Three lower bounds compared for a well between two plateaus

A particle on the line has H = −d²/dx² + V with V = −(1/2) tanh⁴x + 9 tanh³x + 20 tanh²x (ħ²/2m = 1). E₀ is its lowest energy. Bound E₀ by a solvable potential, by a factorization and by Temple's inequality.

Bounds are rounded outwards (lower ones down, upper ones up), and energy variances are rounded up. Gaps, percentages and ratios of misses come from the rounded numbers as printed.

Put t = tanh x ∈ (−1, 1), so that t′ = 1 − t² and V = −t⁴/2 + 9t³ + 20t², which tends to 21/2 on the left and 57/2 on the right.

The Rosen–Morse potential V₀ = 12t² + 3t/2 has levels eₙ = 12 − (3 − n)² − (9/16)/(3 − n)² while 3 − n > √3/2, and a continuum from 21/2. Since
  V − V₀ + 1/8 = −t⁴/2 + 9t³ + 8t² − 3t/2 + 1/8 = (t − 1/12)²[(t + 1)(113/12 − t/2) + 7/96] + (17t/864 + 817/13824) ≥ 0
min–max gives E₀ ≥ 47/16 − 1/8 = 45/16.

For real W(x), integrating ‖ψ′ + Wψ‖² by parts gives H = A†A + U, with A = d/dx + W and U = V + W′ − W². As A†A ≥ 0, E₀ ≥ inf U, and a number lies under U if the difference can be written with no negative term. With W = kt² + bt + a, U = −(k² + 1/2)t⁴ + (−2bk − 2k + 9)t³ + (−2ak − b² − b + 20)t² + (2k − 2ab)t + b − a², and inf U is largest near a = 0.233, b = 3.79 and k = 0.954. For W = 14t²/15 + 113t/30 + 7/30,
  W′ = −28t³/15 − 113t²/30 + 28t/15 + 113/30 and W² = 196t⁴/225 + 1582t³/225 + 4387t²/300 + 791t/450 + 49/900
  U = −617t⁴/450 + 23t³/225 + 161t²/100 + 49t/450 + 3341/900
  U − 59/16 = (2401/20025)(t + 89/196)² + t²(t + 1)(221/150 − 617t/450) + 1343t²/80100 ≥ 0
so E₀ ≥ 59/16 = 3.6875.

Let E₁ be the bottom of the rest of the spectrum. With the same comparison to V₀ = 12t² + 3t/2, min–max gives E₁ ≥ 503/64 − 1/8 = 495/64 > 15/2. If E₁ ≥ ρ, then (H − E₀)(H − ρ) ≥ 0, so a state of mean energy η < ρ and variance σ² gives Temple's bounds η − σ²/(ρ − η) ≤ E₀ ≤ η.

For ψ = (1 + 2t/3)φ with φ = e^(−x) (sech x)^(7/2), (H − 4)ψ = (−t⁵/3 + 11t⁴/2 + 35t³/6 − 7t²/4 − 2t − 1/6)φ. Averaging over the normalized φ², (n + 7)⟨tⁿ⁺¹⟩ = n⟨tⁿ⁻¹⟩ − 2⟨tⁿ⟩, so ⟨t⟩ = −2/7, ⟨t²⟩ = 11/56, ⟨t³⟩ = −3/28, ⟨t⁴⟩ = 9/112, ⟨t⁵⟩ = −3/56, ⟨t⁶⟩ = 19/448, ⟨t⁷⟩ = −1/32, ⟨t⁸⟩ = 23/896, ⟨t⁹⟩ = −9/448 and ⟨t¹⁰⟩ = 243/14336. Then
  ‖ψ‖² = ⟨4t²/9 + 4t/3 + 1⟩ = 11/126 − 8/21 + 1 = 89/126
  (ψ, (H − 4)ψ) = ⟨−2t⁶/9 + 10t⁵/3 + 169t⁴/18 + 14t³/3 − 37t²/12 − 19t/9 − 1/6⟩ = −19/2016 − 5/28 + 169/224 − 1/2 − 407/672 + 38/63 − 1/6 = −23/224
  ‖(H − 4)ψ‖² = ⟨t¹⁰/9 − 11t⁹/3 + 949t⁸/36 + 196t⁷/3 + 145t⁶/9 − 1523t⁵/36 − 1061t⁴/48 + 91t³/18 + 55t²/12 + 2t/3 + 1/36⟩ = 27/14336 + 33/448 + 21827/32256 − 49/24 + 2755/4032 + 1523/672 − 3183/1792 − 13/24 + 605/672 − 4/21 + 1/36 = 491/6144
so η = 4 + (−23/224)/(89/126) = 5489/1424 and σ² = (491/6144)/(89/126) − (207/1424)² < 0.0921. Thus E₀ ≥ 5489/1424 − 0.0921/(15/2 − 5489/1424) > 3.8293.

So 3.8293 ≤ E₀ ≤ 3.8547, a gap of 0.66% of the zero-point energy. Numerically (uncertified) E₀ ≈ 3.84945. On the same scale the lower bounds 2.8125, 3.6875 and 3.8293 miss it by 27%, 4.2% and 0.52%, and the upper by 0.14%. Here Temple's inequality comes 0.16195/0.02015 ≈ 8.0 times closer than the factorization.